The first gap of the optical superlattice −1.5 cos 2x − 2 cos 4x

An atom on the infinite line has H = −d²/dx² + V with V = −1.5 cos 2x − 2 cos 4x, of period π, in recoil units. Bound the gap between bands 1 and 2.

Bounds are rounded outwards (lower ones down, upper ones up). Percentages, and bounds on the gap for this V, come from the printed numbers.

V is even, so by Floquet theory gap n lies between the levels aₙ and bₙ that grow out of cos nx and sin nx. Here they are a₁ and b₁, of antiperiod π. Adding the amplitudes gives V ≥ v = −3.5.

a₁ is the lowest level among cos x, cos 3x, cos 5x, …, where
V cos x = −0.75 cos x − 1.75 cos 3x − cos 5x
V cos 3x = −1.75 cos x − 0.75 cos 5x − cos 7x
V cos 5x = −cos x − 0.75 cos 3x − 0.75 cos 7x − cos 9x
Twice the mean of f(H − E)g, for f and g up to cos 5x, is the matrix

  [0.25 − E, −1.75, −1]
  [−1.75, 9 − E, −0.75]
  [−1, −0.75, 25 − E]

At E = −0.137 its pivots in Gaussian elimination (exact in sign) are 0.387, 1.22 and −0.162. As one is negative, min–max gives a₁ < −0.137. On the omitted waves H − E ≥ q² + v − E, where q ≥ 7 is the wave number. So the Schur complement is at least the matrix minus Σ uuᵀ/(q² + v − E), with u each wave's column of couplings. For the lower bound take E = −0.139:

omitted | u | denominator
cos 7x | (0, −1, −0.75) | 49 − 3.5 + 0.139 = 45.639
cos 9x | (0, 0, −1) | 81 − 3.5 + 0.139 = 77.639

The entries that change are
(2, 2): 9.139 − 1/45.639 ≈ 9.1171
(2, 3): −0.75 − 0.75/45.639 ≈ −0.7664
(3, 3): 25.139 − 0.5625/45.639 − 1/77.639 ≈ 25.1138

The pivots become 0.389, 1.24 and 0.265. As none is negative, a₁ ≥ −0.139.

b₁ is the lowest level among sin x, sin 3x, sin 5x, …, where
V sin x = 0.75 sin x + 0.25 sin 3x − sin 5x
V sin 3x = 0.25 sin x − 0.75 sin 5x − sin 7x
V sin 5x = −sin x − 0.75 sin 3x − 0.75 sin 7x − sin 9x
Up to sin 5x the matrix is

  [1.75 − E, 0.25, −1]
  [0.25, 9 − E, −0.75]
  [−1, −0.75, 25 − E]

At E = 1.701 its pivots are 0.0490, 6.02 and −0.254. As one is negative, b₁ < 1.701. For the lower bound take E = 1.7:

omitted | u | denominator
sin 7x | (0, −1, −0.75) | 49 − 3.5 − 1.7 = 43.8
sin 9x | (0, 0, −1) | 81 − 3.5 − 1.7 = 75.8

The entries that change are
(2, 2): 7.3 − 1/43.8 ≈ 7.2772
(2, 3): −0.75 − 0.75/43.8 ≈ −0.7671
(3, 3): 23.3 − 0.5625/43.8 − 1/75.8 ≈ 23.2740

The pivots become 0.0500, 6.03 and 0.301. As none is negative, b₁ ≥ 1.7.

So 1.837 ≤ b₁ − a₁ ≤ 1.84. With other numbers of waves in each sector:

waves | a₁ | b₁ | uncertainty/gap | time
1 | [−0.33, 0.26] | [1.683, 1.751] | 36% | 2 ms
2 | [−0.147, −0.087] | [1.693, 1.742] | 5.9% | 3 ms
3 | [−0.1385, −0.1373] | [1.700536, 1.700560] | 0.067% | 2 ms
4 | [−0.138386, −0.138355] | [1.700536, 1.700560] | 0.0030% | 2 ms
5 | [−0.13838427, −0.13838404] | [1.70053739, 1.70053741] | 1.4×10⁻⁵% | 2 ms

The gap therefore lies in [1.83892143, 1.83892168].

A band's Wannier function is centred on x = 0 if its two edges have the same parity, and on π/2 otherwise (Kohn, Zak). Certified with up to 24 waves, and rounded outwards:

band | bottom | top | centre
1 | a₀ ≥ −0.50 | a₁ ≤ −0.13 | 0
2 | b₁ ≥ 1.70 | a₂ ≤ 3.31 | π/2
3 | b₂ ≥ 4.91 | b₃ ≤ 8.95 | 0

Changing one amplitude:

amplitude of cos 4x | a₁ − b₁
2 | [−1.13, −1.12]
0 | [−1.49, −1.48]
−1 | [−1.67, −1.66]
−2 | [−1.84, −1.83]
−4 | [−2.13, −2.12]
−6 | [−2.32, −2.31]